Raising a lower bound a few operators at a time: 9 electrons in 6 orbitals of the methylperoxyl radical with its O2–O3 bond stretched to 2.65 Å

The methylperoxyl radical (CH₃O₂, SMILES CO[O], with its heavy atoms numbered from the left), with its O2–O3 bond stretched from 1.30 to 2.65 Å. Its heavy atoms lie in the xy plane. We keep 9 electrons in 6 atom-centred combinations of ROHF/cc-pVDZ orbitals of the doublet, and freeze the other 16. They are 1 = s(O3), 2 = p(O2→O3), 3 = p(O3→O2), 4 = pz(O2), 5 = p(O3), 6 = pz(O3).

Let a_p and b_p remove an up and a down electron from orbital p, and E_pq = a_p†a_q + b_p†b_q. Then H = Σ h_pq E_pq + ½ Σ (pq|rs) (E_pq E_rs − δ_qr E_ps) is defined by these rounded integrals, with h_pq = h_qp and (pq|rs) = (qp|rs) = (rs|pq). Any others are set to zero. That can drop small repulsion integrals, apart from their mean field, which we add to h. With that and the rounding, this H is only a model of the active space. Energies are in millihartree.
h11 = −5390, h22 = −3127, h33 = −4626, h44 = −3117, h55 = −4724, h66 = −4781, h12 = −2, h13 = −116, h23 = 34, h46 = −5
(11|11) = 800, (11|22) = 205, (11|33) = 736, (11|44) = 193, (11|55) = 769, (11|66) = 781, (22|22) = 754, (22|33) = 226, (22|44) = 697, (22|55) = 204, (22|66) = 205, (33|33) = 739, (33|44) = 211, (33|55) = 690, (33|66) = 701, (44|44) = 796, (44|55) = 193, (44|66) = 193, (55|55) = 797, (55|66) = 729, (66|66) = 824
(13|13) = 147, (15|15) = 157, (16|16) = 159, (23|23) = 3, (24|24) = 38, (35|35) = 38, (36|36) = 39, (56|56) = 40
(11|13) = −14, (11|23) = −10, (22|12) = −7, (22|13) = 29, (22|23) = −16, (33|13) = 18, (33|23) = −8, (44|12) = −7, (44|13) = 25, (44|23) = −15, (55|13) = 3, (55|23) = −9, (66|13) = 3, (66|23) = −9
(12|13) = −4, (13|23) = 3, (15|35) = 6, (16|36) = 6

E₀ is the lowest energy of this finite-basis H for N↑ = 5 up and N↓ = 4 down electrons. Write u_p = a_p†a_p and d_p = b_p†b_p for the occupations. ⟨H⟩ is linear in the moments, the expectation values of normal-ordered products, which make up the reduced density matrices (RDMs). As H is real, we can take the state to be real, so that a product and its adjoint have the same moment. Minimizing ⟨H⟩ over all values of the moments that meet a chosen set of necessary conditions is a semidefinite program, and gives a lower bound (the variational 2-RDM method, or bootstrap).

The N-representability conditions that we impose are:
- Sum rules: ⟨(N↑ − 5)X⟩ = ⟨(N↓ − 4)X⟩ = 0, where X is 1, a_p†a_q or b_p†b_q.
- Box bounds: a product of occupations has a moment between 0 and 1, and any other moment is within ±0.5.
- ⟨A†A⟩ ≥ 0 for each single operator A that is a product of one or two creators or annihilators.
- The square O†O has ⟨O†O⟩ ≥ 0 for every real combination O of the operators in a chosen basis, so that their moment matrix ⟨A†B⟩ is positive semidefinite. It has a block for each way of changing N↑ and N↓: a†a (with b†b and 1), a†b, b†a, aa, ba, bb, a†a†, a†b†, b†b†, a, b, a† and b†. Complete blocks give the P (pair), Q (hole pair) and G (particle–hole) conditions.

This H is small enough to diagonalize, so we do that first. To make a trial state, we take the main kets of the exact lowest state, and optimize and round their amplitudes. This trial state, which we don't normalize, gives an upper bound. In its kets, pq creates the singlet pair a_p†b_q† + a_q†b_p†, pp creates a_p†b_p†, and a lone p creates a_p†.
ψ = 200|11 23 44 55 6⟩ + 89|11 36 44 55 2⟩ + 33|11 33 44 55 6⟩ + 26|11 22 44 55 6⟩ − 8|12 33 44 55 6⟩ − 4|16 33 44 55 2⟩ − 2|11 23 55 66 4⟩ − 2|13 22 44 55 6⟩ − 2|22 33 44 55 6⟩ + |16 22 44 55 3⟩
Its energy is U ≈ −22748.762. The orbitals hold 2.00, 0.99, 1.01, 2.00, 2.00 and 1.00 electrons. By the gap we mean U minus the lower bound, and by a gain or loss a rise or fall of the lower bound. We also solve with complete blocks beforehand, and use that bound and E₀ to judge our progress and decide when to stop.

We start from 173 operators, and add 12 by a quick search that, after each solve, takes the candidate with the highest estimated gain per operator. That gives this basis:
Complete blocks: a, b, a†, b†
Block a†a: all but a1†a5, a2†a5, a3†a2, a3†a4, a3†a6, a4†a3, a4†a5, a5†a1, a5†a2, a5†a4, a5†a6, a6†a5, b2†b5, b3†b1, b3†b4, b3†b6, b4†b3, b4†b5, b5†b1, b5†b2, b5†b4, b5†b6, b6†b3 and b6†b5
Block a†b: all but a1†b5, a2†b3, a2†b5, a3†b1, a3†b2, a3†b4, a3†b6, a4†b3, a4†b5, a5†b1, a5†b2, a5†b4, a5†b6, a6†b3 and a6†b5
Block b†a: all but b1†a3, b1†a5, b2†a3, b2†a5, b3†a1, b3†a2, b3†a4, b3†a6, b4†a3, b4†a5, b5†a1, b5†a2, b5†a4, b5†a6, b6†a3 and b6†a5
Block aa: a2a1, a4a1, a6a1, a4a2, a6a2, a5a3, a6a4
Block ba: all but b3a1, b5a1, b3a2, b5a2, b1a3, b2a3, b4a3, b6a3, b3a4, b5a4, b1a5, b2a5, b4a5, b6a5, b3a6 and b5a6
Block bb: b2b1, b4b1, b6b1, b4b2, b6b2, b5b3, b6b4
Block a†a†: a1†a2†, a1†a4†, a1†a6†, a2†a4†, a2†a6†, a3†a5†, a4†a6†
Block a†b†: all but a1†b5†, a2†b3†, a2†b5†, a3†b1†, a3†b2†, a3†b4†, a4†b3†, a4†b5†, a5†b1†, a5†b2†, a5†b4†, a5†b6† and a6†b5†
Block b†b†: b1†b2†, b1†b4†, b1†b6†, b2†b4†, b2†b6†, b3†b5†, b4†b6†
The bound is then −22785.6.

At each step we look for single operators or small groups that would rule out the current minimizer, and shortlist them, mainly by cheap estimates that use ψ. We try each candidate by solving again, and keep the one that raises the bound most per operator. Those that we show or work through are picked afterwards: the winner, and a sample that favours large gains and violations. Choices are made before rounding, and ties or very near ties are broken arbitrarily. Gains, losses and computed bounds follow from the rounded gaps, so a very small gain or loss shows as zero. Moments, matrix entries, weights and other diagnostics are each rounded from unrounded values, so they can disagree in the last digits, or show as zero when small. Numbers are computed in floating point unless they are called proved. Proved bounds are rounded outwards, and the windows between them come from the printed numbers. By the minimizer we mean the optimal moments, taken near their analytic centre if they aren't unique.

The dual solution is a certificate: it writes ⟨H⟩ as the bound plus nonnegative terms, such as weighted squares. A term's slack is its value in ψ, so the slacks add up to the gap and show where the bound, or ψ, falls short. In a tight certificate, an operator's square can therefore have a large weight only if the operator nearly annihilates ψ. A certificate's split into squares isn't unique, so squares that we quote in different places can come from different splits.

Step 1. The gap is 36.8. We try 25 candidates, and show 10.
Slack in each block or other part of the certificate, leaving out any that rounds to zero: single operators 0.2, a†a 30.1, a†b 4.9, b†a 0.1, a†b† 1.5.
(a) The minimizer has ⟨d3a2†a3⟩ = 0.36 (0.06 in ψ; coefficient −16 in ⟨H⟩, counting every term with this moment), ⟨a2†a3⟩ = 0.36 (0.14 in ψ; coefficient 68 in ⟨H⟩), ⟨u2u3⟩ = 0.27 (0.13 in ψ), ⟨u2⟩ = 0.61, ⟨u3⟩ = 0.66, ⟨d3⟩ = 0.37, ⟨u2d3⟩ = 0.35 and ⟨u3d3⟩ = 0.03. For O = a3†a2 − d3 + 0.6 u2 − 0.6 u3,
⟨O†O⟩ = [⟨u2⟩ − ⟨u2u3⟩] + ⟨d3⟩ + 0.36⟨u2⟩ + 0.36⟨u3⟩ − 2⟨d3a2†a3⟩ − 1.2⟨a2†a3⟩ − 1.2⟨u2d3⟩ + 1.2⟨u3d3⟩ − 0.72⟨u2u3⟩ = 1.17 (diagonal) − 1.73 (cross terms) = −0.56, against 0.24 in ψ.
Adding a3†a2 gains 18.7.
(b) The minimizer has ⟨d6⟩ = 0.42 (0.13 in ψ) and ⟨u3d1⟩ = 0.66 (0.79 in ψ). For A = a3†b1† and B = a6†b6†,
⟨A†A⟩ = 1 − ⟨u3⟩ − ⟨d1⟩ + ⟨u3d1⟩ = 0
⟨A†B⟩ = ⟨a3†b1†b6a6⟩ = −0.0069, ⟨B†B⟩ = 1 − ⟨u6⟩ − ⟨d6⟩ + ⟨u6d6⟩ = 0
So O = A + B has ⟨O†O⟩ = −0.014, against 0.0001 in ψ.
Adding a3†b1† gains 0.4.
(c) The minimizer has ⟨u2d5⟩ = 0.47, ⟨u3d5⟩ = 0.66 and ⟨d5a2†a3⟩ = 0.21. For O = b5†a3 − 0.6 b5†a2,
⟨O†O⟩ = [⟨u3⟩ − ⟨u3d5⟩] + 0.36[⟨u2⟩ − ⟨u2d5⟩] − 1.2[⟨a2†a3⟩ − ⟨d5a2†a3⟩] = 0.000 + 0.050 − 0.180 = −0.130, against 0 in ψ.
Adding b5†a2 gains 0.5.
Gains from other candidates: a2†a5 → 0.0; a5†b2 → 0.0; b3a2 → 3.3; a1†a5† → 0.1; a2†b5† → 0.5; a3†b2† → 5.2; a3†b4† → 0.1.
We keep a3†a2, which moves an electron from p(O2→O3) to p(O3→O2).

Step 2. The gap is 18.05. We try 28 candidates, and show 11.
(a) The minimizer has ⟨a3†b2†b6a6⟩ = 0.30 (0.00 in ψ; coefficient 0 in ⟨H⟩), ⟨u3⟩ = 0.676 (0.79 in ψ), ⟨d3d6⟩ = 0.16 (0.00 in ψ), ⟨d3⟩ = 0.36, ⟨d6⟩ = 0.73, ⟨u3u6⟩ = 0.443, ⟨d2d6⟩ = 0.11 and ⟨a3†b6†b3a6⟩ = −0.202. For O = a6†a3 + 0.8 b6†b3 − 0.4 b2†b6,
⟨O†O⟩ = [⟨u3⟩ − ⟨u3u6⟩] + 0.64[⟨d3⟩ − ⟨d3d6⟩] + 0.16[⟨d6⟩ − ⟨d2d6⟩] + 1.6⟨a3†b6†b3a6⟩ − 0.8⟨a3†b2†b6a6⟩ = 0.233 + 0.128 + 0.099 − 0.323 − 0.240 = −0.103, against 0.033 in ψ.
Adding b6†b3 gains 0.10.
(b) The minimizer has ⟨d6⟩ = 0.73 (0.13 in ψ) and ⟨a5†b6†b5a6⟩ = −0.22 (0.00 in ψ; coefficient 80 in ⟨H⟩). For A = a5†b6† and B = a6†b5†,
⟨A†A⟩ = 1 − ⟨u5⟩ − ⟨d6⟩ + ⟨u5d6⟩ = 0
⟨A†B⟩ = ⟨a5†b6†b5a6⟩ = −0.22, ⟨B†B⟩ = 1 − ⟨u6⟩ − ⟨d5⟩ + ⟨u6d5⟩ = 0
So O = A + B has ⟨O†O⟩ = −0.44, against 0 in ψ.
Adding a5†b6† and a6†b5† gains 11.62, though neither helps alone.
(c) The minimizer has ⟨u5⟩ = 0.748 (1.00 in ψ), ⟨d5⟩ = 0.761 (1.00 in ψ), ⟨u1u5⟩ = 0.741, ⟨d1d5⟩ = 0.756 and ⟨a1†b5†b1a5⟩ = −0.022. For O = a1†a5 + b1†b5,
⟨O†O⟩ = [⟨u5⟩ − ⟨u1u5⟩] + [⟨d5⟩ − ⟨d1d5⟩] + 2⟨a1†b5†b1a5⟩ = 0.007 + 0.005 − 0.044 = −0.032, against 0.0019 in ψ.
Adding a1†a5 gains 1.73.
Gains from other candidates: a3†a6 → 0.11; a2†b3 → 0.02; a3†b6 → 0.18; a5†b2 → 0.01; b3a2 and b2a3 → 0.01; a1†a5† → 0.09; a3†b2† → 0.48; b4†b5† and b5†b6† → 0.00.
We keep a5†b6† and a6†b5†. Since a5†b6† puts an electron into the nearly full p(O3), it nearly annihilates ψ, and its square averages to about 0 there. The new certificate has a5†b6† in the square of a6†b5† + 0.72 a5†b6†, with weight 57.

Step 3. The gap is 6.43. We try 29 candidates, and show 9.
Slack by part: a†a 3.1, a†b 0.9, b†a 0.5, a†b† 1.9.
Terms with most slack, taking at most one from each block: the square of d2 + 0.96 u2 + 0.88 d4 − 2.71 + … with weight 449 has 1.9; the square of a3†b3† + 0.79 a1†b1† + 0.47 a4†b4† + 0.28 a1†b3† + … with weight 89 has 1.3; the square of a1†b1 − 0.25 a5†b5 + 0.08 a3†b3 + … with weight 470 has 0.9.
(a) The minimizer has ⟨u5d1⟩ = 0.79 (1.00 in ψ) and ⟨u3d5⟩ = 0.52 (0.79 in ψ). For A = a5†b1†, B = a3†b5† and C = a5†b3†,
⟨A†A⟩ = 1 − ⟨u5⟩ − ⟨d1⟩ + ⟨u5d1⟩ = 0
⟨A†B⟩ = ⟨a3†b5†b1a5⟩ = −0.011, ⟨B†B⟩ = 1 − ⟨u3⟩ − ⟨d5⟩ + ⟨u3d5⟩ = 0.09
⟨A†C⟩ = −⟨b1†b3⟩ + ⟨u5b1†b3⟩ = −0.027, ⟨B†C⟩ = ⟨a3†b5†b3a5⟩ = −0.099, ⟨C†C⟩ = 1 − ⟨u5⟩ − ⟨d3⟩ + ⟨u5d3⟩ = 0.11
So O = A + 0.7B + 0.7C has ⟨O†O⟩ = −0.052, against 0 in ψ.
Adding a5†b1† gains 0.56.
(b) The minimizer has ⟨d5⟩ = 0.665 (1.00 in ψ), ⟨u5⟩ = 0.794 (1.00 in ψ), ⟨u1u5⟩ = 0.783, ⟨d1d5⟩ = 0.659 and ⟨a1†b5†b1a5⟩ = −0.043. For O = a1†a5 + b1†b5,
⟨O†O⟩ = [⟨u5⟩ − ⟨u1u5⟩] + [⟨d5⟩ − ⟨d1d5⟩] + 2⟨a1†b5†b1a5⟩ = 0.011 + 0.006 − 0.086 = −0.069, against 0.0019 in ψ.
Adding a1†a5 gains 3.44.
Gains from other candidates: a3†b1 → 1.02; a3†b6 → 0.07; b1†a3 → 0.07; b3†a1 → 0.72; a1†a5† → 0.23; a3†b2† → 0.29; a3†b4† → 0.20.
We keep a1†a5, which moves an electron from p(O3) to s(O3). To see why a1†a5 and a3†a5 go together, note that a1†a5|12 33 44 55 6⟩ = a3†a5|11 23 44 55 6⟩ and a1†a5|16 33 44 55 2⟩ = −a3†a5|11 23 44 55 6⟩. In ψ, |12 33 44 55 6⟩, |16 33 44 55 2⟩ and |11 23 44 55 6⟩ have amplitudes −8, −4 and 200, so they cancel in a1†a5 + 0.02 a3†a5. Its square averages to 0.00031 in ψ, against 0.00047 for a1†a5 alone. The new certificate has a1†a5 in the square of a1†a5 + 0.99 b1†b5 + 0.04 a3†a5 + 0.04 a5†a3 + …, with weight 158, and its cross terms with a1†a5 supply all of the coefficient 314 of ⟨a1†b5†b1a5⟩ in ⟨H⟩.

In tables, O combines the new operators, and perhaps some already in the basis, so that its square has a negative average at the minimizer.

Step 4. The gap is 2.993. We try 25 candidates, and show 7.
Terms with most slack: the square of u2 + d2 + 0.91 d4 − 2.89 + … with weight 489 has 1.4; the square of a1†b1† + 0.64 a3†b3† + 0.41 a4†b4† − 0.25 a2†b1† + … with weight 184 has 0.8.
The off-diagonal moments that lower the minimizer's energy most, relative to ψ, are ⟨a3†b6†b3a6⟩ = −0.192 (−0.159 in ψ; coefficient 78 in ⟨H⟩), ⟨d2b1†b3⟩ = 0.015 (0.025 in ψ; coefficient 58 in ⟨H⟩) and ⟨u4a2†a3⟩ = 0.158 (0.142 in ψ; coefficient −30 in ⟨H⟩).
The minimizer has ⟨d3⟩ = 0.30 (0.22 in ψ) and ⟨u2⟩ = 0.42 (0.34 in ψ). For A = a3†b3†, B = a2†b2† and C = a2†b3†,
⟨A†A⟩ = 1 − ⟨u3⟩ − ⟨d3⟩ + ⟨u3d3⟩ = 0.002
⟨A†B⟩ = ⟨a2†b2†b3a3⟩ = −0.008, ⟨B†B⟩ = 1 − ⟨u2⟩ − ⟨d2⟩ + ⟨u2d2⟩ = 0.04
⟨A†C⟩ = −⟨a2†a3⟩ + ⟨d3a2†a3⟩ = −0.090, ⟨B†C⟩ = −⟨b2†b3⟩ + ⟨u2b2†b3⟩ = −0.11, ⟨C†C⟩ = 1 − ⟨u2⟩ − ⟨d3⟩ + ⟨u2d3⟩ = 0.55
So O = A + 0.5B + 0.3C has ⟨O†O⟩ = −0.034, against 0.0049 in ψ.
Adding a2†b3† gains 0.710.
Other candidates:
add | O | ⟨O†O⟩ | in ψ | gain
b6†b3 | b4†b2 + 0.9 a6†a3 + 0.9 b6†b3 − 0.5 a6†a2 | −0.12 | 0.012 | 0.162
a3†b6 | a3†b6 + a6†b2 | −0.10 | <0.001 | 0.035
a5†b2 | a5†b2 − a5†b3 | −0.019 | 0 | 0.005
b2a3 | b2a2 + 0.6 b3a3 − 0.3 b2a3 | −0.024 | 0.0044 | 0.083
b4b3, b6b3 | b6b2 + 0.9 b6b3 − 0.3 b4b3 | −0.017 | 0.017 | 0.002
a3†b4† | a3†b4† + 0.4 a6†b2† − 0.3 a2†b6† | −0.044 | 0.011 | 0.127
We keep a2†b3†, which puts a pair into p(O2→O3) and p(O3→O2). Note that a3†b3†|11 22 44 55 6⟩ = −a2†b3†|11 23 44 55 6⟩. These kets have amplitudes 26 and 200 in ψ, so they cancel in a3†b3† + 0.13 a2†b3†. Its square averages to less than 0.00001 in ψ, against 0.011 for a3†b3† alone. The new certificate has a2†b3† in the square of a1†b3† + 0.73 a3†b3† + 0.47 a2†b1† + 0.13 a2†b3† + …, with weight 92, and its cross terms with a2†b3† supply 11 of the coefficient 58 of ⟨u2b1†b3⟩ in ⟨H⟩.

Step 5. The gap is 2.283. We try 25 candidates, and show 10.
Slack by part: single operators 0.08, a†a 1.62, a†b 0.02, a†b† 0.55, b†b† 0.01.
(a) The minimizer has ⟨a2†b6†b3a6⟩ = 0.129 (0.05 in ψ; coefficient 0 in ⟨H⟩), ⟨u2d3⟩ = 0.277 (0.20 in ψ), ⟨d3⟩ = 0.312, ⟨d6⟩ = 0.20 and ⟨u6d6⟩ = 0.03. For O = a2†b3 + 0.6 a6†b6,
⟨O†O⟩ = [⟨d3⟩ − ⟨u2d3⟩] + 0.36[⟨d6⟩ − ⟨u6d6⟩] − 1.2⟨a2†b6†b3a6⟩ = 0.035 + 0.061 − 0.155 = −0.059, against 0.0080 in ψ.
Adding a2†b3 gains 0.225.
(b) The minimizer has ⟨u3d4⟩ = 0.71 (0.79 in ψ) and ⟨a2†b6†b4a3⟩ = 0.09 (0.00 in ψ; coefficient 0 in ⟨H⟩). For A = a3†b4†, B = a6†b2† and C = a2†b6†,
⟨A†A⟩ = 1 − ⟨u3⟩ − ⟨d4⟩ + ⟨u3d4⟩ = 0.002
⟨A†B⟩ = ⟨a3†b4†b2a6⟩ = −0.007, ⟨B†B⟩ = 1 − ⟨u6⟩ − ⟨d2⟩ + ⟨u6d2⟩ = 0.16
⟨A†C⟩ = ⟨a2†b6†b4a3⟩ = 0.087, ⟨B†C⟩ = ⟨a2†b6†b2a6⟩ = 0.23, ⟨C†C⟩ = 1 − ⟨u2⟩ − ⟨d6⟩ + ⟨u2d6⟩ = 0.54
So O = A + 0.4B − 0.3C has ⟨O†O⟩ = −0.037, against 0.011 in ψ.
Adding a3†b4† gains 0.081.
(c) The minimizer has ⟨u2⟩ = 0.45 (0.34 in ψ) and ⟨u3u6⟩ = 0.56 (0.66 in ψ). For A = a2†a6† and B = a3†a6†,
⟨A†A⟩ = 1 − ⟨u2⟩ − ⟨u6⟩ + ⟨u2u6⟩ = 0
⟨A†B⟩ = −⟨a2†a3⟩ + ⟨u6a2†a3⟩ = 0.007, ⟨B†B⟩ = 1 − ⟨u3⟩ − ⟨u6⟩ + ⟨u3u6⟩ = 0
So O = A − B has ⟨O†O⟩ = −0.014, against 0 in ψ.
Adding a3†a6† gains 0.023.
Gains from other candidates: b6†b3 → 0.140; a4†b3 → 0.009; a5†b2 → 0.032; a6†b3 → 0.034; b3a2 → 0.067; b4b3 and b6b3 → 0.003; a3†b2† → 0.014.
We keep a2†b3, which moves an electron from p(O3→O2) to p(O2→O3) and flips its spin.

Step 6. The gap is 2.058. We try 27 candidates, and show 10.
(a) The minimizer has ⟨d2⟩ = 0.514 (0.66 in ψ), ⟨u6d3⟩ = 0.320 (0.22 in ψ), ⟨d3⟩ = 0.328, ⟨u4d2⟩ = 0.511 and ⟨a4†b3†b2a6⟩ = 0.017. For O = a4†b2 + 0.9 a6†b3,
⟨O†O⟩ = [⟨d2⟩ − ⟨u4d2⟩] + 0.81[⟨d3⟩ − ⟨u6d3⟩] − 1.8⟨a4†b3†b2a6⟩ = 0.003 + 0.006 − 0.031 = −0.022, against 0.0002 in ψ.
Adding a6†b3 gains 0.021.
(b) The minimizer has ⟨a3†b2†b4a6⟩ = 0.097 (0.00 in ψ; coefficient 0 in ⟨H⟩), ⟨u6⟩ = 0.83, ⟨u3u6⟩ = 0.55 and ⟨d2d4⟩ = 0.498. For O = b4†b2 − 0.3 a3†a6,
⟨O†O⟩ = [⟨d2⟩ − ⟨d2d4⟩] + 0.09[⟨u6⟩ − ⟨u3u6⟩] − 0.6⟨a3†b2†b4a6⟩ = 0.0160 + 0.0252 − 0.0582 = −0.0170, against 0.019 in ψ.
Adding a3†a6 gains 0.015.
(c) The minimizer has ⟨u3d4⟩ = 0.71 (0.79 in ψ) and ⟨a2†b6†b4a3⟩ = 0.09 (0.00 in ψ; coefficient 0 in ⟨H⟩). For A = a3†b4†, B = a6†b2† and C = a2†b6†,
⟨A†A⟩ = 1 − ⟨u3⟩ − ⟨d4⟩ + ⟨u3d4⟩ = 0.003
⟨A†B⟩ = ⟨a3†b4†b2a6⟩ = −0.003, ⟨B†B⟩ = 1 − ⟨u6⟩ − ⟨d2⟩ + ⟨u6d2⟩ = 0.17
⟨A†C⟩ = ⟨a2†b6†b4a3⟩ = 0.093, ⟨B†C⟩ = ⟨a2†b6†b2a6⟩ = 0.25, ⟨C†C⟩ = 1 − ⟨u2⟩ − ⟨d6⟩ + ⟨u2d6⟩ = 0.54
So O = A + 0.5B − 0.4C has ⟨O†O⟩ = −0.046, against 0.022 in ψ.
Adding a3†b4† gains 0.102.
Gains from other candidates: a3†b2 → 0.107; a3†b4 → 0.002; b5†a2 → 0.064; a3†a4† → 0.036; a2†b5† → 0.100; a3†b1† → 0.165; a3†b2† → 0.009.
We keep a3†b1†, which puts a pair into s(O3) and p(O3→O2). Since a3†b1† puts an electron into the nearly full s(O3), it nearly annihilates ψ, and its square averages to only 0.0001 there. The new certificate has a3†b1† in the square of a3†b1† + 0.48 a1†b3† − 0.31 a1†b2† + 0.08 a3†b3† + …, with weight 259, and its cross terms with a3†b1† supply −39 of the coefficient −232 of ⟨b1†b3⟩ in ⟨H⟩.

Step 7. The gap is 1.893. We try 24 candidates, and show 9.
Terms with most slack: the square of d2 + 0.98 u2 + 0.92 d4 − 3.03 + … with weight 510 has 1.15; the square of a1†b1† + 0.57 a4†b4† + 0.39 a3†b3† + 0.33 a6†b6† + … with weight 304 has 0.26.
(a) The minimizer has ⟨u3d5⟩ = 0.710 (0.79 in ψ), ⟨u2⟩ = 0.452 (0.34 in ψ), ⟨d5a2†a3⟩ = 0.118 (0.142 in ψ; coefficient −18 in ⟨H⟩), ⟨u3⟩ = 0.724, ⟨d5⟩ = 0.986, ⟨u2d5⟩ = 0.451 and ⟨a2†a3⟩ = 0.148. For O = a3†b5† + 0.8 a2†b5†,
⟨O†O⟩ = [1 − ⟨u3⟩ − ⟨d5⟩ + ⟨u3d5⟩] + 0.64[1 − ⟨u2⟩ − ⟨d5⟩ + ⟨u2d5⟩] + 1.6[⟨d5a2†a3⟩ − ⟨a2†a3⟩] = 0.000 + 0.008 − 0.048 = −0.040, against 0 in ψ.
Adding a2†b5† gains 0.118.
(b) The minimizer has ⟨u3d4⟩ = 0.71 (0.79 in ψ) and ⟨a2†b6†b4a3⟩ = 0.09 (0.00 in ψ; coefficient 0 in ⟨H⟩). For A = a3†b4†, B = a6†b2† and C = a2†b6†,
⟨A†A⟩ = 1 − ⟨u3⟩ − ⟨d4⟩ + ⟨u3d4⟩ = 0.003
⟨A†B⟩ = ⟨a3†b4†b2a6⟩ = 0.000, ⟨B†B⟩ = 1 − ⟨u6⟩ − ⟨d2⟩ + ⟨u6d2⟩ = 0.17
⟨A†C⟩ = ⟨a2†b6†b4a3⟩ = 0.091, ⟨B†C⟩ = ⟨a2†b6†b2a6⟩ = 0.24, ⟨C†C⟩ = 1 − ⟨u2⟩ − ⟨d6⟩ + ⟨u2d6⟩ = 0.54
So O = A + 0.4B − 0.3C has ⟨O†O⟩ = −0.033, against 0.011 in ψ.
Adding a3†b4† gains 0.082.
(c) The minimizer has ⟨u3d2⟩ = 0.52 (0.65 in ψ), ⟨a2†b2†b3a3⟩ = 0.008 (0.014 in ψ; coefficient 6 in ⟨H⟩), ⟨u2d2⟩ = 0.0091 (0.0112 in ψ), ⟨u3d3⟩ = 0.06, ⟨d2a2†a3⟩ = 0.075 and ⟨u3b2†b3⟩ = 0.111. For O = b2a2 − 0.2 b2a3 + 0.2 b3a3,
⟨O†O⟩ = ⟨u2d2⟩ + 0.04⟨u3d2⟩ + 0.04⟨u3d3⟩ − 0.4⟨d2a2†a3⟩ + 0.4⟨a2†b2†b3a3⟩ − 0.08⟨u3b2†b3⟩ = 0.0091 + 0.0208 + 0.0024 − 0.0300 + 0.0032 − 0.0089 = −0.0034, against 0.0014 in ψ.
Adding b2a3 gains 0.005.
Gains from other candidates: a3†b2 → 0.117; a4†b3 → 0.022; a6†b3 → 0.033; b5†a2 → 0.083; a3†a4† → 0.037; b3†b6† → 0.011.
We keep a2†b5†, which puts a pair into p(O2→O3) and p(O3).

Step 8. The gap is 1.775. We try 26 candidates, and show 10.
add | O | ⟨O†O⟩ | in ψ | gain
a4†a3 | a4†a2 + a4†a3 | −0.0051 | 0 | 0.016
b6†b3 | b4†b2 + 0.6 a6†a3 + 0.6 b6†b3 | −0.028 | 0.0085 | 0.001
a3†b2 | a3†b2 + 0.4 a6†b6 + 0.3 a2†b2 | −0.028 | 0.0002 | 0.100
a6†b3 | a6†b2 − 0.9 a6†b3 | −0.024 | 0.0001 | 0.041
b3a2 | b2a2 − 0.3 b3a2 + 0.3 b3a3 | −0.0037 | 0.00073 | 0.006
a3†a4† | a2†a6† − a3†a4† | −0.021 | 0 | 0.050
a3†b4† | a3†b4† + 0.5 a6†b2† − 0.3 a2†b6† | −0.035 | 0.0049 | 0.073
a4†b3† | a4†b2† − 0.8 a4†b3† | −0.013 | 0 | 0.051
b3†b6† | b2†b4† + 0.07 b2†b6† + 0.04 b3†b6† | −0.00048 | 0.00088 | 0.007
b4†b5†, b5†b6† | b4†b5† − 0.6 b5†b6† | −0.0017 | 0 | 0.005
We keep a3†b2, which moves an electron from p(O2→O3) to p(O3→O2) and flips its spin. Note that a3†b2|11 22 44 55 6⟩ = −a2†b2|11 23 44 55 6⟩. These kets have amplitudes 26 and 200 in ψ, so they cancel in a3†b2 + 0.13 a2†b2. Its square averages to 0.00015 in ψ, against 0.011 for a3†b2 alone. The new certificate has a3†b2 in the square of a3†b2 + 0.36 a1†b1 + 0.35 a1†b2 − 0.17 a2†b3 + 0.15 a2†b2 + …, with weight 8.0, and its cross terms with a3†b2 supply 2.7 of the coefficient 6 of ⟨a2†b2†b3a3⟩ in ⟨H⟩.

Step 9. The gap is 1.675. We try 27 candidates, and show 12.
(a) The minimizer has ⟨d2d4⟩ = 0.52 (0.66 in ψ) and ⟨d3⟩ = 0.30 (0.22 in ψ). For A = b2†b4†, B = b3†b4† and C = b2†b6†,
⟨A†A⟩ = 1 − ⟨d2⟩ − ⟨d4⟩ + ⟨d2d4⟩ = 0.001
⟨A†B⟩ = −⟨b2†b3⟩ + ⟨d4b2†b3⟩ = 0.0034, ⟨B†B⟩ = 1 − ⟨d3⟩ − ⟨d4⟩ + ⟨d3d4⟩ = 0.022
⟨A†C⟩ = −⟨b4†b6⟩ + ⟨d2b4†b6⟩ = −0.020, ⟨B†C⟩ = ⟨b2†b6†b4b3⟩ = 0.077, ⟨C†C⟩ = 1 − ⟨d2⟩ − ⟨d6⟩ + ⟨d2d6⟩ = 0.30
So O = A − 0.9B + 0.3C has ⟨O†O⟩ = −0.014, against 0.017 in ψ.
Adding b3†b4† gains 0.022.
(b) The minimizer has ⟨u2⟩ = 0.433 (0.34 in ψ), ⟨u3u4⟩ = 0.728 (0.79 in ψ), ⟨u3⟩ = 0.732, ⟨u4⟩ = 0.996, ⟨u6⟩ = 0.841, ⟨u2u6⟩ = 0.274 and ⟨a2†a6†a4a3⟩ = 0.011. For O = a2†a6† − a3†a4†,
⟨O†O⟩ = [1 − ⟨u2⟩ − ⟨u6⟩ + ⟨u2u6⟩] + [1 − ⟨u3⟩ − ⟨u4⟩ + ⟨u3u4⟩] − 2⟨a2†a6†a4a3⟩ = 0.000 + 0.000 − 0.022 = −0.022, against 0 in ψ.
Adding a3†a4† gains 0.049.
(c) The minimizer has ⟨a2†b6†b4a3⟩ = 0.11 (0.00 in ψ; coefficient 0 in ⟨H⟩) and ⟨u3d4⟩ = 0.72 (0.79 in ψ). For A = a3†b4†, B = a6†b2† and C = a2†b6†,
⟨A†A⟩ = 1 − ⟨u3⟩ − ⟨d4⟩ + ⟨u3d4⟩ = 0.013
⟨A†B⟩ = ⟨a3†b4†b2a6⟩ = 0.002, ⟨B†B⟩ = 1 − ⟨u6⟩ − ⟨d2⟩ + ⟨u6d2⟩ = 0.16
⟨A†C⟩ = ⟨a2†b6†b4a3⟩ = 0.108, ⟨B†C⟩ = ⟨a2†b6†b2a6⟩ = 0.25, ⟨C†C⟩ = 1 − ⟨u2⟩ − ⟨d6⟩ + ⟨u2d6⟩ = 0.56
So O = A + 0.5B − 0.4C has ⟨O†O⟩ = −0.042, against 0.022 in ψ.
Adding a3†b4† gains 0.126.
Gains from other candidates: b6†b3 → 0.071; a3†b6 → 0.043; a4†b3 → 0.027; a5†b2 → 0.012; a6†b3 → 0.029; b4†a3 and b6†a3 → 0.009; b4b3 and b6b3 → 0.006; a3†a6† → 0.010; a5†b1† → 0.003.
We keep a3†b4†, which puts a pair into p(O3→O2) and pz(O2).

Step 10. The gap is 1.549. We try 27 candidates, and show 9.
add | O | ⟨O†O⟩ | in ψ | gain
a4†b3 | a4†b3 − 0.8 a2†b6 | −0.023 | <0.0001 | 0.024
a6†b3 | a4†b2 + 0.9 a6†b3 | −0.019 | 0.0002 | 0.016
a2†a5† | a2†a5† + a3†a5† | −0.010 | 0 | 0.020
a3†a4† | a2†a4† − a3†a4† | −0.017 | 0 | 0.058
a3†b2† | a6†b6† + 0.9 a3†b2† − 0.8 a6†b4† − 0.6 a2†b3† | −0.029 | 0.0065 | 0.051
a5†b2† | a5†b2† + a5†b3† | −0.018 | 0 | 0.033
a5†b4† | a5†b4† + a5†b6† | −0.0087 | 0 | 0.018
b2†b3† | b1†b2† − 0.05 b2†b3† | −0.00040 | 0.000003 | 0.028
b3†b6† | b2†b4† + 0.1 b2†b6† + 0.05 b3†b6† | −0.00095 | 0.0017 | 0.006
We keep a3†a4†, which puts a pair into p(O3→O2) and pz(O2).

With 11 operators added, the bound is −22750.253 and the gap is 1.491. We stop here, because little is left to gain in this way.

Gains from completing one block: a†a → 0.161; a†b → 0.085; b†a → 0.018; aa → 0.000; ba → 0.000; bb → 0.001; a†a† → 0.020; a†b† → 0.236; b†b† → 0.034.
Completing every block, which gives all of P, Q and G, would leave a gap of 1.163. Adding the T1 and T2 conditions as well, ⟨O†O + OO†⟩ ≥ 0 for every cubic O, would leave 0.093.

To see which of the first 9 choices still matter, we take each out of the final basis in turn:
operators | gain when added | loss if removed now
a3†a2 | 18.7 | 21.78
a5†b6†, a6†b5† | 11.62 | 14.02
a1†a5 | 3.44 | 3.09
a2†b3† | 0.710 | 0.481
a2†b3 | 0.225 | 0.238
a3†b1† | 0.165 | 0.163
a2†b5† | 0.118 | 0.085
a3†b2 | 0.100 | 0.164
a3†b4† | 0.126 | 0.135

The sum-of-squares certificate for the conditions that we chose, rounded to rational numbers and verified in exact arithmetic, proves E₀ ≥ −22750.253. These are some of its main squares:
weight | operator | slack
516 | u2 + 0.99 d2 + 0.92 d4 − 2.91 + … | 1.01
113 | a1†a2 + 0.55 b1†b2 − 0.47 u1 + 0.45 d1 + … | 0.01
54 | a1†b1 − 0.71 a1†b2 + 0.33 a3†b3 − 0.17 a6†b6 + … | 0.03
48 | a1†a3 + 0.48 b1†b2 − 0.24 u1 + 0.22 d1 + … | 0.01
44 | a6†b3† + 0.82 a3†b6† + 0.09 a2†b6† + … | 0.003
5.0 | u3 + 0.81 d1 − 0.65 d4 − 1.55 + … | 0.01
Note that d1|11 23 44 55 6⟩ = u1|11 23 44 55 6⟩. So this ket of ψ is annihilated by d1 − u1. Its square averages to 0.002 in ψ, against 1.0 for d1 alone.

With the trial state, we have proved −22750.253 ≤ E₀ ≤ −22748.761, a window of 1.492. Our earlier diagonalization gave E₀ ≈ −22748.853, so the lower bound is off by 1.400 and the upper by 0.092.